Exactly solvable pieces for the spin-2 Heisenberg model on a 1/3-depleted triangular lattice, J = (1, 1, 1, 1)

Spins 2 sit on an infinite triangular lattice with 1/3 of its sites removed. Its 2D cell has eight sites (A1, A2, B1, B2, C1 to C4), and C3(1,0) is C3 shifted by (1,0) cells. Each cell's 14 bonds form four symmetry classes:
class 1, J₁ = 1: C1–C3(1,0), C2–C4 (making dimers)
class 2, J₂ = 1: A1–C1, A1–C3, A2–C2, A2–C4(1,0) (making three-site paths)
class 3, J₃ = 1: B1–C2, B1–C3, B2–C1, B2–C4(1,−1) (making three-site paths)
class 4, J₄ = 1: A1–B1, A1–B2, A2–B1, A2–B2(0,1) (making chains)
H = Σ J Sᵢ·Sⱼ counts each bond once, with ħ = 1. Bound the ground-state energy per site, e.

Decimal bounds are rounded outwards (lower ones down, upper ones up). Gaps and percentages come from the printed numbers.

Let cₖ be the mean of ⟨S·S⟩ over class k. The classes have 1/4, 1/2, 1/2 and 1/2 bonds per site, so e = (1/4)c₁ + (1/2)c₂ + (1/2)c₃ + (1/2)c₄. An operator inequality on a small piece, averaged over its symmetry copies, constrains c₁, c₂, c₃ and c₄ in any state. Minimizing e under such constraints gives a lower bound. A piece's sites are numbered as listed, and a sum of spins shares its letter with its quantum number.

Single bonds allow −6 ≤ c₁, c₂, c₃, c₄ ≤ 4, so e ≥ −21/2, with the optimum c = (−6, −6, −6, −6).

Stars.
(a) On the three-arm star {C1, A1, B2, C3(1,0)}, K = S₂+S₃+S₄ and T = S₁+K give S₁·K = (1/2)T(T+1) − (1/2)K(K+1) − 3, with minimum −14 at (K, T) = (6, 4) (next −12 at (5, 3), then −10 at (4, 2)). Its bonds 1–4 (class 1), 1–2 (class 2) and 1–3 (class 3) give c₁ + c₂ + c₃ ≥ −14, which the last optimum's −18 violates.
(b) On the four-arm star {A1, B1, B2, C1, C3}, K = S₂+S₃+S₄+S₅ and T = S₁+K give S₁·K = (1/2)T(T+1) − (1/2)K(K+1) − 3, with minimum −18 at (K, T) = (8, 6) (next −16 at (7, 5), then −14 at (6, 4)). Its bonds 1–4, 1–5 (class 2) and 1–2, 1–3 (class 4) give 2c₂ + 2c₄ ≥ −18, which the last optimum's −24 violates.
(c) The four-arm star {B1, A1, A2, C2, C3} has the levels of (b). Its bonds 1–4, 1–5 (class 3) and 1–2, 1–3 (class 4) give 2c₃ + 2c₄ ≥ −18, which the last optimum's −24 violates.
By (a), (b) and (c), e = (1/4)(c₁ + c₂ + c₃) + (1/8)(2c₂ + 2c₄) + (1/8)(2c₃ + 2c₄) ≥ −7/2 − 9/4 − 9/4 = −8, now at c = (−4, −5, −5, −4).

Simplices.
(d) On the triangle {A1, B1, C3}, T = S₁+S₂+S₃ gives S₁·S₂ + S₁·S₃ + S₂·S₃ = (1/2)T(T+1) − 9, with minimum −9 at T = 0 (next −8 at 1, then −6 at 2). Its bonds 1–3 (class 2), 2–3 (class 3) and 1–2 (class 4) give c₂ + c₃ + c₄ ≥ −9, which the last optimum's −14 violates.
By c₁ ≥ −6 and (d), e = (1/4)c₁ + (1/2)(c₂ + c₃ + c₄) ≥ −3/2 − 9/2 = −6, now at c = (−6, 0, −4, −5).

Pieces with weighted inner bonds.
(e) On the tailed triangle {C1, C3(1,0), A1, B2}, K = S₃+S₄, L = S₂+K and T = S₁+L give S₁·L + S₃·S₄ = (1/2)T(T+1) − (1/2)L(L+1) + (1/2)K(K+1) − 9, with minimum −13 at (K, L, T) = (1, 3, 1) and (2, 4, 2) (next −12 at (0, 2, 0) and (3, 5, 3)). Its bonds 1–2 (class 1), 1–3 (class 2), 1–4 (class 3) and 3–4 (class 4) give c₁ + c₂ + c₃ + c₄ ≥ −13, which the last optimum's −15 violates.
(f) On the tailed triangle {C1, C3(1,0), A1, B2}, K = S₃+S₄, L = S₂+K and T = S₁+L give 3S₁·L + 2S₃·S₄ = (3/2)T(T+1) − (3/2)L(L+1) + K(K+1) − 21, with minimum −36 at (K, L, T) = (2, 4, 2) and (3, 5, 3) (next −34 at (1, 3, 1) and (4, 6, 4)). Its bonds 1–2 (class 1), 1–3 (class 2), 1–4 (class 3) and 3–4 (class 4), counted with their weights, give 3c₁ + 3c₂ + 3c₃ + 2c₄ ≥ −36, which the last optimum's −40 violates.
(g) On the bow tie {A1, B1, C3, B2, C1}, K = S₂+S₃, L = S₄+S₅, M = K+L and T = S₁+M give 3S₁·M + 2S₄·S₅ + 2S₂·S₃ = (3/2)T(T+1) − (3/2)M(M+1) + L(L+1) + K(K+1) − 33, with minimum −42 at (K, L, M, T) = (2, 2, 4, 2), (2, 3, 5, 3) and (3, 3, 6, 4) (next −40), up to swapping like groups of sites. Its bonds 1–3, 1–5 (class 2), 2–3, 4–5 (class 3) and 1–2, 1–4 (class 4), counted with their weights, give 6c₂ + 4c₃ + 6c₄ ≥ −42, which the last optimum's −46 violates.
(h) The bow tie {B1, A1, C3, A2, C2} has the levels of (g). Its bonds 2–3, 4–5 (class 2), 1–3, 1–5 (class 3) and 1–2, 1–4 (class 4), counted with their weights, give 4c₂ + 6c₃ + 6c₄ ≥ −42, which the last optimum's −54 violates.
By (e), (f), (g) and (h), e = (1/10)(c₁ + c₂ + c₃ + c₄) + (1/20)(3c₁ + 3c₂ + 3c₃ + 2c₄) + (1/40)(6c₂ + 4c₃ + 6c₄) + (1/40)(4c₂ + 6c₃ + 6c₄) ≥ −13/10 − 9/5 − 21/20 − 21/20 = −26/5, now at c = (−26/5, −12/5, −12/5, −3).

Trial states give upper bounds.
Point the spins in a plane, with A1 at 0°, A2 at 0°, B1 at 120°, B2 at 120°, C1 at 240°, C2 at 240°, C3 at 240°, C4 at 60°, and turn them by 180° and 0° per cell along the two axes. Then c₁ = 4cos 180°, c₂ = 4cos 120°, c₃ = 4cos 120° and c₄ = 4cos 120°, so e ≤ −4.
Put B2, C2 and C3 down and A1, A2, B1, C1 and C4 up in every cell. Then 2 of 2, 2 of 4, 4 of 4 and 2 of 4 bonds are antiparallel, so c = (−4, 0, −4, 0) and e ≤ −3.
On each antiparallel bond, with i up and j down, now apply exp(−2iθ SˣᵢSʸⱼ), and write s = sin θ, u = cos θ. These gates commute, and a partner of spin S shortens a site's mean spin by u^(2S). Summing 2S over a site's partners gives m = 8 (A1, A2, B1, C1, C4), 16 (B2) and 12 (C2, C3). With g = uᵐ⁻¹, a gated bond's ⟨S·S⟩ is multiplied by gᵢgⱼ + s(gᵢ + gⱼ), and any other's by u^(2S) for each partner that its ends don't share:
  c₁ = −4u¹⁸ − 4su⁷ − 4su¹¹
  c₂ = 2u⁸ − 2u¹⁸ − 2su⁷ − 2su¹¹
  c₃ = −2u¹⁸ − 2u²² − 4su⁷ − 2su¹¹ − 2su¹⁵
  c₄ = 2u⁸ − 2u²² − 2su⁷ − 2su¹⁵
At s = 0.11, c ≈ (−4.4180, −0.3041, −4.3700, −0.2560) and e ≤ −3.5695.
Or isolate the two-arm stars {B1, A1, A2} and {C1, B2, C3(1,0)} and the bond {C2, C4}, repeated in every cell. Rotation-averaged ground states make all other bonds vanish. On {B1, A1, A2}, K = S₂+S₃ and T = S₁+K give S₁·K = (1/2)T(T+1) − (1/2)K(K+1) − 3, with minimum −10 at (K, T) = (4, 2). So e ≤ (−2 × 10 − 6)/8 = −13/4 = −3.25.

Each row keeps the pieces above it, except in the last column. Gaps run from the exact fractions above to the −4 of the coplanar state, relative to its magnitude.
pieces added | inequalities kept for these pieces (the strongest for each left side) | e ≥ | gap | e ≥ from these and single bonds
single bonds | 8 | −10.5000 | 163% | −10.5000
stars | 13 | −8.0000 | 100% | −8.0000
simplices | 1 | −6.0000 | 50% | −6.0000
pieces with weighted inner bonds | 60 | −5.2000 | 30% | −5.2000
Of the inequalities kept in all rows together, 66 aren't printed above, as no bound in the table needs them.

So −5.2000 ≤ e ≤ −4.0000. The coplanar state, with c = (−4, −2, −2, −2), leaves slack 3 in (e), 8 in (f), 10 in (g) and 10 in (h). Multiplied by 1/10, 1/20, 1/40 and 1/40, that is 25%, 33%, 21% and 21% of the gap of 6/5. With e ≤ −4, the inequalities above force c₁ ≤ 2.000.

Varying J₃ alone also uses:
  2c₁ + 2c₂ + 2c₃ + c₄ ≥ −24, from weights 2 (1–2, 1–3, 1–4) and 1 (3–4) on the tailed triangle {C1, C3(1,0), A1, B2}
  2c₂ + 6c₃ + 3c₄ ≥ −36, from weights 3 (1–2, 1–3, 1–4) and 2 (3–4) on the tailed triangle {B1, C2, A1, C3}
  2c₂ + 2c₃ + 2c₄ ≥ −16, from weights 1 (1–2, 1–3, 1–4, 1–5, 2–3, 4–5) on the bow tie {A1, B1, C3, B2, C1}
  4c₂ + 2c₃ + 4c₄ ≥ −28, from weights 2 (1–2, 1–3, 1–4, 1–5) and 1 (2–3, 4–5) on the bow tie {A1, B1, C3, B2, C1}
The bound is then a broken line:
J₃ | optimal c | e ≥
0 to 1/2 | (−6, −4, 4, −5) | −6 + 2J₃
1/2 to 5/6 | (−6, −4, 0, −3) | −5
5/6 to 10/9 | (−26/5, −12/5, −12/5, −3) | −4 − (6/5)J₃
10/9 to 7/6 | (−14/3, −3, −3, −2) | −11/3 − (3/2)J₃
7/6 to 2 | (−4, −3, −5, 0) | −5/2 − (5/2)J₃